Ground-space overlaps and the gap of a qubit chain with a matrix-product ground state

On an infinite chain with the states |0⟩, |1⟩, Ω has amplitudes ⋯A(s₁)A(s₂)⋯, where
A(0) = [[0,2], [1,1]]
A(1) = [[0,2], [1,−2]]
In H = Σhᵢ, each h projects 3 adjacent sites on the kernel of their density matrix in Ω. Bound the bulk gap Δ.

All bounds are rounded outwards (lower ones down, upper ones up). Percentages come from the printed bounds.

The entries of A(s₁)A(s₂)A(s₃) give the 3-site states that occur in Ω:
(1,1): 2|000⟩ + 2|001⟩ − 4|010⟩ − 4|011⟩ + 2|100⟩ + 2|101⟩ − 4|110⟩ − 4|111⟩
(1,2): 6|000⟩ + 12|011⟩ + 6|100⟩ + 12|111⟩
(2,1): 3|000⟩ + 3|001⟩ + 6|110⟩ + 6|111⟩
(2,2): 5|000⟩ − 4|001⟩ + 2|010⟩ + 2|011⟩ − 4|100⟩ − 4|101⟩ + 2|110⟩ − 16|111⟩
They span 4 of 8 dimensions. Products of length 2 span all 2×2 matrices and 3 sites have exactly 4 zero-energy states. So on any longer stretch those differ only by their end indices, and Ω is the infinite chain's only one.

Lower bounds. Let εₘ be the least nonzero level of m consecutive terms with open ends. Terms more than 2 apart commute, so their products are ≥ 0, and ‖h‖ ≤ 1. Squaring the block and adding its translates, as Knabe did, then gives Δ ≥ (mεₘ − 2²)/(m − 2), which no length below makes positive. A semidefinite program also finds a γ for which H² − γH splits into positive m-term pieces and positive distant products, so Δ ≥ γ.
m | largest matrix | εₘ ≥ | unknowns in the program | γ | seconds
3 | 32 | 0.5875 | 78 | 0.329 | 0.03
4 | 64 | 0.5502 | 406 | 0.3548 | 0.1
5 | 128 | 0.5004 | 1830 | 0.3626 | 2
6 | 256 | 0.4718 | – | not run | 0.03
7 | 512 | 0.4490 | – | not run | 0.2
8 | 1024 | 0.4332 | – | not run | 1

The transfer map E(X) = ΣA(s)XA(s)ᵀ is [[0,0,0,8], [0,0,4,−2], [0,4,0,−2], [2,−1,−1,5]] on X₁₁,X₁₂,X₂₁,X₂₂. From (x + 4)(x − 8)(x² − x − 8) = 0 its top eigenvalue is λ = 8, with left eigenvector L = [[1,−1], [−1,4]] and right R = [[2,−1], [−1,2]]. The next in modulus is −4, so the correlation length is 1.44.

Inner products of n-site ground states are entries of Eⁿ:
E²: [[16,−8,−8,40], [−4,18,2,−18], [−4,2,18,−18], [10,−9,−9,45]]
E³: [[80,−72,−72,360], [−36,26,90,−162], [−36,90,26,−162], [90,−81,−81,341]]
E⁴: [[720,−648,−648,2728], [−324,522,266,−1330], [−324,266,522,−1330], [682,−665,−665,2749]]
E⁵: [[5456,−5320,−5320,21992], [−2660,2394,3418,−10818], [−2660,3418,2394,−10818], [5498,−5409,−5409,21861]]
They fix δ = ‖G_XY G_YZ − G_XYZ‖, where G projects on the zero-energy states of adjacent stretches X, Y, Z. Following Fannes, Nachtergaele and Werner, cover the chain by blocks XY of m terms, s = |X| = |Z| sites apart. Each is at least εₘ(1 − G), and those projectors add up to an operator with gap at least 1 − 2δ. Averaging over the s placements gives Δ ≥ (s/m)εₘ(1 − 2δ):
3+2+3 sites: δ ≤ 0.358, Δ ≥ (3/3)·0.5875·0.284 ≥ 0.166
3+3+3 sites: δ ≤ 0.281, Δ ≥ (3/4)·0.5502·0.438 ≥ 0.180
4+3+4 sites: δ ≤ 0.267, Δ ≥ (4/5)·0.5004·0.466 ≥ 0.186
4+4+4 sites: δ ≤ 0.108, Δ ≥ (4/6)·0.4718·0.784 ≥ 0.246
5+4+5 sites: δ ≤ 0.108, Δ ≥ (5/7)·0.4490·0.784 ≥ 0.251
5+5+5 sites: δ ≤ 0.0665, Δ ≥ (5/8)·0.4332·0.867 ≥ 0.234
Nachtergaele's martingale method instead sorts an excitation by the leftmost site Z at which it leaves the ground space. If YZ has n sites and m terms, X is infinite and δ√n < 1, then Δ ≥ εₘ(1 − δ√n)²/m:
∞+4+1 sites: δ ≤ 0.0926, δ√5 ≤ 0.208, Δ ≥ 0.5875·0.792²/3 ≥ 0.122
∞+5+1 sites: δ ≤ 0.0707, δ√6 ≤ 0.174, Δ ≥ 0.5502·0.826²/4 ≥ 0.0938
∞+6+1 sites: δ ≤ 0.0244, δ√7 ≤ 0.065, Δ ≥ 0.5004·0.935²/5 ≥ 0.0874
∞+7+1 sites: δ ≤ 0.0166, δ√8 ≤ 0.047, Δ ≥ 0.4718·0.953²/6 ≥ 0.0714
∞+8+1 sites: δ ≤ 0.00631, δ√9 ≤ 0.019, Δ ≥ 0.4490·0.981²/7 ≥ 0.0617
∞+9+1 sites: δ ≤ 0.00391, δ√10 ≤ 0.013, Δ ≥ 0.4332·0.987²/8 ≥ 0.0527

One site has density matrix [[1,1], [1,7]]/8. A single mode Σₓe^(ikx)(Oₓ − ⟨O⟩)Ω is orthogonal to Ω, so Δ is at most its energy f/S, where f and S are the Fourier sums over all x of ⟨O₀†HOₓ⟩ and of the connected Cₓ = ⟨O₀†Oₓ⟩. Leaving out each O that repeats a bound:
O | ⟨O⟩ | C₀, C₁, C₂ | f | k | S | Δ ≤
|0⟩⟨0| | 1/8 | 7/64, 3/64, 3/256 | 0.188 + 0.117 cos k − 0.00318 cos 2k | 0 | 1/4 | 1.21
|0⟩⟨1| | 1/8 | 55/64, −3/128, 39/1024 | 1.1428 + 0.60045 cos k − 0.093583 cos 2k | π | 271/256 | 0.424
|1⟩⟨0| | 1/8 | 7/64, −3/128, 39/1024 | 0.1541 + 0.01722 cos k + 0.03570 cos 2k | π | 79/256 | 0.560
Optimizing a plane wave of one tensor that replaces the A's on 1, 2, 3, 4, 5, 6 sites (4, 8, 16, 32, 64, 128 parameters, 0.09 s) gives Δ ≤ 0.3650, 0.3650, 0.3644, 0.3644, 0.3643, 0.3643 at k = π.

So 0.3626 ≤ Δ ≤ 0.3643, a width of 0.47% of the upper bound. Overlapping blocks reach 69% of the upper bound, and the martingale method 33%.